Building a superpotential for the exponential-cosine screened Coulomb potential in two dimensions, one function at a time

In the continuum in two dimensions, H = −½∇² + V(r) in atomic units, with V(r) = −e^(−0.005r) cos(0.005r)/r. Bound the lowest level E with m = 0 and with |m| = 1 by factorizing H. Errors are relative to the binding energy.

Bounds are rounded outwards (lower ones down, upper ones up). Errors come from the printed numbers, unless stated otherwise; those marked "under" are worst cases, rounded up.

For m = 0 and any φ(r), let A = d/dr − 1/(2r) + φ. On reduced radial functions H = ½A†A + L, where L = V + ½(φ′ + φ/r − φ²), so E ≥ inf L (Barta), as A†A ≥ 0. If the solution of Au = 0 has a finite norm and energy, it gives the upper bound ⟨L⟩. Maximizing inf L is a convex problem. Of 27 candidate terms, each step adds the one that does best and can be rounded and proved in interval arithmetic, with near ties going to the shorter formula. A few of the others, picked by rank, are compared with it, using unrounded and uncertified optima. The tables give each step's bounds, L at a few radii, and the time to round and prove the lower bound. Errors are measured from the middle of the node count's interval.

1. Alone, a constant leaves an error of 0.25%. Using 1/(2 + r) instead would make it 90 times as large, and using e^(−0.5r) instead would make it 100 times as large. With φ = 2, L = 1/r − 2 − cos(0.005r)e^(−0.005r)/r ≥ −2, tightest at r = ∞. Here u = √r exp(−2r).
2. Adding 1/(2 + r) removes 89% of the error. That gain would be 99% as large with e^(−0.5r), under 1% with 1/r and under 1% with r e^(−4r²). With φ = 1.9977 + 0.005/(2 + r), L = 0.99885/r − 1.995402645 − cos(0.005r)e^(−0.005r)/r + 0.0025/(r(2 + r)) − 0.0099885/(2 + r) − 0.0025125/(2 + r)² ≥ −1.99554, tightest at r ≈ 0.19. Here u = √r (2 + r)^(−0.005) exp(−1.9977r).
3. Adding r e^(−0.5r) removes 96% of the error. That gain would be 96% as large with r/(4 + r²), 74% with r/√(0.25 + r²) and under 1% with 1/√r. With φ = 1.9975 + 0.005/(2 + r) + 0.00124r e^(−0.5r), L = 0.99875/r − 1.995003125 − cos(0.005r)e^(−0.005r)/r + 0.0025/(r(2 + r)) − 0.0099875/(2 + r) + 0.00124e^(−0.5r) − 0.0027869r e^(−0.5r) − 0.0025125/(2 + r)² − 0.0000062r e^(−0.5r)/(2 + r) − 0.0000007688r²e^(−r) ≥ −1.995021, tightest at r ≈ 0.48.

A validated node count gives −1.99500002 < E < −1.99500001.
step | lower | error | upper | error | L(0.03) | L(0.17) | L(0.42) | L(0.84) | L(2) | time
1 | −2 | 0.25% | −1.995000015 | under 3×10⁻⁷% | −1.9950 | −1.9950 | −1.9950 | −1.9950 | −1.9950 | 6 ms
2 | −1.99554 | 0.027% | −1.994999948 | 3.4×10⁻⁶% | −1.99322 | −1.99553 | −1.99524 | −1.99455 | −1.99332 | 30 ms
3 | −1.995021 | 0.0011% | −1.995000014 | under 4×10⁻⁷% | −1.995009 | −1.995012 | −1.995020 | −1.994996 | −1.994566 | 70 ms

Refitting without one term multiplies the final unrounded error by 810 (a constant), 240 (1/(2 + r)) and 25 (r e^(−0.5r)).

For |m| = 1, L = V + ½(φ′ + 3φ/r − φ²).

1. Alone, a constant leaves an error of 2.3%. Using 1/(10 + r) instead would make it 5.5 times as large, and using e^(−0.1r) instead would make it 6.7 times as large. With φ = 2/3, L = 1/r − 2/9 − cos(0.005r)e^(−0.005r)/r ≥ −0.2223, tightest at r = ∞. Here u = r^(3/2) exp(−2r/3).
2. Adding 1/(10 + r) removes 94% of the error. That gain would be 99% as large with e^(−0.1r). With φ = 0.6595 + 0.09/(10 + r), L = 0.98925/r − 0.217470125 − cos(0.005r)e^(−0.005r)/r + 0.135/(r(10 + r)) − 0.059355/(10 + r) − 0.04905/(10 + r)² ≥ −0.21753, tightest at r ≈ 2.3. Here u = r^(3/2) (10 + r)^(−0.09) exp(−0.6595r).
3. Adding r/(100 + r²) removes 96% of the error. That gain would be 99% as large with r e^(−0.01r²). With φ = 0.659 + 0.0784/(10 + r) + 0.0594r/(100 + r²), L = 0.9885/r − 0.2171405 − cos(0.005r)e^(−0.005r)/r + 0.1176/(r(10 + r)) − 0.0516656/(10 + r) + 0.1188/(100 + r²) − 0.0391446r/(100 + r²) − 0.04227328/(10 + r)² − 0.00465696r/((10 + r)(100 + r²)) − 0.06116418r²/(100 + r²)² ≥ −0.217234, tightest at r ≈ 1.5 and 4.5.

A validated node count gives −0.217222686 < E < −0.217222685.
step | lower | error | upper | error | L(0.5) | L(1.5) | L(2.8) | L(4.5) | L(8) | time
1 | −0.2223 | 2.3% | −0.2172226857 | under 4×10⁻⁷% | −0.2172 | −0.2172 | −0.2172 | −0.2172 | −0.2172 | 7 ms
2 | −0.21753 | 0.14% | −0.21722238 | 0.00014% | −0.21435 | −0.21734 | −0.21748 | −0.21712 | −0.21633 | 30 ms
3 | −0.217234 | 0.0052% | −0.2172226829 | under 2×10⁻⁶% | −0.217058 | −0.217234 | −0.217227 | −0.217233 | −0.217108 | 60 ms

These factorizations alone put the excitation energy between 1.777766 and 1.777799.